Freezing one spin at a time: a lower bound for a C₁₂H₈ dianion with two squares and one pentagon in the Hubbard model

The neutral parent is C₁₂H₈, with the SMILES C=CC=C1C=CC2=C3C=CC3=C12. Its 12 carbons, numbered in that order, have one π orbital each, and the 14 bonds are 1–2–…–12, 4–12, 7–12 and 8–11. The Hamiltonian is H = −Σ tᵢⱼhᵢⱼ + U Σ nᵢ↑nᵢ↓, where hᵢⱼ = Σσ (c†ᵢσ cⱼσ + h.c.) hops along a bond. The hopping tᵢⱼ is 1.1 on 1–2, 3–4 and 5–6, 0.9 on 2–3, 4–5, 4–12 and 6–7, and 1 on the other bonds, with U = 3.

We bound E₀, the lowest energy of this finite lattice model with 14 π electrons, from below using only 12×12 matrices.

Bounds are rounded outwards (lower ones down, upper ones up), unless marked “about”. Gaps and percentages come from the printed numbers.

The Hückel levels are −2.584, −1.878, −1.433, −0.912, −0.801, −0.274, 0.373, 0.399, 1.223, 1.440, 1.924 and 2.523, so 14 free electrons close a shell below a gap of 0.026. Minimizing the one-body part and the interaction separately gives about −9.02. From above, the best determinant found, which breaks spin symmetry with |n↑ − n↓| up to 0.63, gives −3.238 and a Lanczos vector of spin 1 over 627,264 determinants gives E₀ ≤ −4.455, a correlation energy of 1.217.

Every multiplet has a state with seven electrons of each spin. Write H = H↑ + H↓, where H↑ has the up spins' one-body terms and half of the interaction. The down electrons don't move in H↑ (a Falicov–Kimball model), so its minimum is found by freezing them on seven atoms, raising those by 1.5, and filling the lowest seven levels. H↓ has the same minimum. There are 792 patterns, and all were bounded in interval arithmetic in 0.06 s. These are the lowest eight and the highest two. A bond is cut if just one of its ends holds a frozen electron.

frozen on | equivalent patterns | bonds cut | moving electrons there | energy ≥
{2, 4, 5, 6, 7, 8, 10} | 1 | 9 | 2.86 | −2.6400
{2, 3, 4, 6, 9, 11, 12} | 1 | 9 | 2.87 | −2.6152
{2, 4, 5, 6, 9, 11, 12} | 1 | 9 | 2.85 | −2.6151
{2, 4, 6, 7, 9, 11, 12} | 1 | 10 | 2.87 | −2.6104
{1, 2, 4, 6, 9, 11, 12} | 1 | 10 | 2.90 | −2.6021
{2, 4, 5, 7, 8, 10, 12} | 1 | 10 | 2.87 | −2.6011
{1, 2, 3, 4, 6, 9, 12} | 1 | 7 | 2.93 | −2.5989
{1, 2, 4, 6, 7, 8, 10} | 1 | 10 | 2.87 | −2.5915
{1, 2, 3, 7, 8, 10, 11} | 1 | 6 | 3.18 | −2.0196
{1, 3, 5, 8, 9, 10, 11} | 1 | 7 | 3.14 | −2.0091

With {2, 4, 5, 6, 7, 8, 10} frozen, the filled levels are −1.949, −1.149, −0.723, −0.302, −0.0003, 0.610 and 0.873, and the next is 1.693. Before rounding, the filled levels add up to the table's first energy, so E₀ ≥ 2×(−2.6400) = −5.2800. That closes 82% of the distance from −9.02 to the upper bound and leaves 68% of the correlation energy.

Nothing yet makes the frozen and the moving electrons share one density, as the two spins do at Sᶻ = 0 in any multiplet. Adding Σ wᵢ(nᵢ↑ − nᵢ↓) to H↑ and subtracting it from H↓ leaves H unchanged, and keeps the halves mirror images. A moving electron now pays wᵢ and a frozen one −wᵢ. The table gives densities per spin and atom for the pattern above, each rounded on its own, and tuned values of w, with w₁ = 0.

atom | frozen | moving | trial state | w
1 | 0 | 0.83 | 0.55 | 0
2 | 1 | 0.27 | 0.54 | −0.08
3 | 0 | 0.81 | 0.59 | 0
4 | 1 | 0.37 | 0.58 | −0.09
5 | 1 | 0.54 | 0.58 | −0.04
6 | 1 | 0.47 | 0.58 | −0.06
7 | 1 | 0.52 | 0.60 | −0.06
8 | 1 | 0.41 | 0.60 | 0.02
9 | 0 | 0.84 | 0.59 | 0
10 | 1 | 0.29 | 0.59 | −0.01
11 | 0 | 0.83 | 0.61 | −0.01
12 | 0 | 0.83 | 0.60 | −0.07

lowest patterns now | bonds cut | filled levels' sum ≥ | Σw over the pattern | energy ≥
{1, 2, 4, 6, 7, 8, 10} | 10 | −2.8068 | −0.28 | −2.5268
{1, 2, 4, 5, 6, 8, 10} | 9 | −2.7836 | −0.26 | −2.5236
{1, 2, 3, 4, 6, 9, 11} | 9 | −2.7631 | −0.24 | −2.5231
{1, 3, 4, 6, 9, 11, 12} | 10 | −2.7492 | −0.23 | −2.5192
{2, 5, 7, 8, 9, 10, 12} | 9 | −2.7586 | −0.24 | −2.5186
{2, 4, 5, 6, 7, 8, 10} | 9 | −2.8381 | −0.32 | −2.5181

So E₀ ≥ 2×(−2.5268) = −5.0536, and the gap shrinks by 27%, to 49% of the correlation energy. For other U and electron numbers N the same steps give:

U | N | a lowest pattern at w = 0 | bonds cut | E₀ ≥ | with tuned w | E₀ ≤ (determinant)
−4 | 14 | {1, 3, 5, 6, 8, 10, 12} | 13 | −36.134 | −35.898 | −33.734
0.5 | 14 | {1, 2, 3, 4, 6, 9, 12} | 7 | −13.219 | −13.156 | −12.996
2 | 14 | {2, 4, 5, 6, 7, 8, 10} | 9 | −8.242 | −8.070 | −7.040
4 | 14 | {2, 4, 5, 6, 7, 8, 10} | 9 | −2.510 | −2.245 | 0.126
8 | 14 | {3, 4, 5, 7, 8, 11, 12} | 5 | 7.078 | 7.495 | 10.620
16 | 14 | {3, 4, 5, 7, 8, 11, 12} | 5 | 23.876 | 24.501 | 27.361
3 | 12 | {1, 3, 5, 7, 9, 11} | 13 | −9.700 | −9.659 | −7.476
3 | 16 | {2, 3, 4, 5, 6, 8, 9, 12} | 7 | 0.124 | 0.355 | 1.826